Quantum bond vibrations in benzocyclobutadiene, C₈H₆

In a Su–Schrieffer–Heeger model without Coulomb terms, 8 π electrons in all, each of spin ½, move on 8 carbon atoms, bonded along 1–2–3–4–5–6–7–8–1, 4–7. The one-electron matrix h has −t on each of the 9 bonds, and each t is the coordinate of its own untruncated oscillator, with the potential (t − 1)²/κ and the quantum ω. In units of an unstrained bond's hopping, κ = 0.6 and ω = 0.1. Enclose the ground energy E, counted from the free oscillators' zero-point energy.

Bounds are rounded outwards (lower ones down, upper ones up), and both terms of a bond's energy are rounded so as to lower it. The tables' gaps come from the printed numbers.

At t = 1, det(x + h) = (x⁴ + 3x³ − 4x − 1)(x⁴ − 3x³ + 4x − 1). The occupied Hückel levels are −2.356, −1.477, −1.095, −0.262, which before rounding give −10.381. A Lewis structure that doubles 1–8, 2–3, 4–7, 5–6, at t = 1.6, gives E ≤ −4·2.6 = −10.4.

At any geometry the electrons' energy is at least −tr|X|, with X = h − μ, and tr|X| ≤ tr(A + XA⁻¹X)/2 for every matrix A > 0. That is quadratic in the t's, so H lies above a set of softened harmonic oscillators. For μ = 0 and a diagonal A, each atom adds −A/2. A bond gains −ct², with c the mean of 1/A on its two atoms, and its ground energy is −c/(1 − κc) + (ω/2)(√(1 − κc) − 1).
A = 2.1, as in McClelland's bound, gives E ≥ −8·1.05 − 9(0.6667 + 0.0078) = −14.4705. Better, take A = 2 on the six atoms with two bonds and 2.4 on the two atoms with three bonds:
four bonds of type 2–2: c = 1/2, 1 − κc = 7/10, energy −0.7143 − 0.0082
four bonds of type 2–3: c = 11/24, 1 − κc = 29/40, energy −0.6322 − 0.0075
one bond of type 3–3: c = 5/12, 1 − κc = 3/4, energy −0.5556 − 0.0067
So E ≥ −(6·2 + 2·2.4)/2 − 4·0.7225 − 4·0.6397 − 1·0.5623 = −14.4111.

From above, relaxing the bonds to t = 1 + κp, with p the bond order, moves the levels to −3.12, −2.02, −1.48, −0.68, at an elastic cost of 2.124. From the unrounded levels, that determinant gives E ≤ −12.476, and mixing in states with one phonon and one electron–hole pair gives E ≤ −12.501 (10 ms). The unrounded levels' HOMO–LUMO gap goes from 0.525 to 1.352. The tables give upper minus lower bound relative to the upper bound's gain over Hückel, here 2.120. The choice A = |X|, with μ at the Fermi level, makes the inequality exact at one geometry. At the relaxed one its diagonal is 1.83, 1.83, 1.83, 1.99, 1.65, 1.65, 1.99, 1.83. The first two rows are worked above, and each later bound is a separate certificate with a full matrix A.
A | E ≥ | gap
a number | −14.4705 | 93%
by number of bonds | −14.4111 | 90%
|X| with every t ≈ 1.35 | no bound: the oscillators are unstable | undefined
|X| at the relaxed geometry | −12.595 | 4.4%
optimized (4 ms) | −12.594 | 4.4%

At the relaxed geometry the comparison potential touches the true one and is convex, so for classical nuclei that geometry is the global minimum (to 10⁻⁶ in energy). The optimized A leaves frequencies of 0.51, 0.69, 0.70, 0.72, 0.75, 0.77, 0.82, 0.84, 0.88 times ω. Against the determinant it loses 0.118, 0.99% of that in the potential's minimum and 99.01% in zero-point energy, while the phonon admixture gains 0.025. Uncertified:
bonds | Hückel p | relaxed t | mean t in the lower bound
1–2 | 0.73 | 1.44 | 1.43
1–8, 2–3 | 0.56 | 1.34 | 1.34
3–4, 7–8 | 0.73 | 1.44 | 1.44
4–5, 6–7 | 0.21 | 1.10 | 1.11
4–7 | 0.55 | 1.33 | 1.32
5–6 | 0.90 | 1.57 | 1.55

one change | range of relaxed t | E ≥, relaxed A | E ≥, optimized A | E ≤ | gap
ω = 0.03 | as above | −12.512 | −12.512 | −12.483 | 1.4%
ω = 0.3 | as above | −12.832 | −12.821 | −12.545 | 13%
ω = 0.5 | as above | −13.069 | −13.040 | −12.584 | 21%
ω = 1 | as above | −13.661 | −13.555 | −12.662 | 39%
κ = 0.1 | 1.02 to 1.09 | −10.755 | −10.755 | −10.731 | 6.9%
κ = 0.2 | 1.04 to 1.18 | −11.125 | −11.124 | −11.082 | 6.0%
κ = 0.3 | 1.05 to 1.28 | −11.493 | −11.493 | −11.435 | 5.5%
κ = 1.2 | 1.15 to 2.16 | −14.799 | −14.797 | −14.655 | 3.3%
κ = 1.5 | 1.18 to 2.45 | −15.904 | −15.902 | −15.741 | 3.0%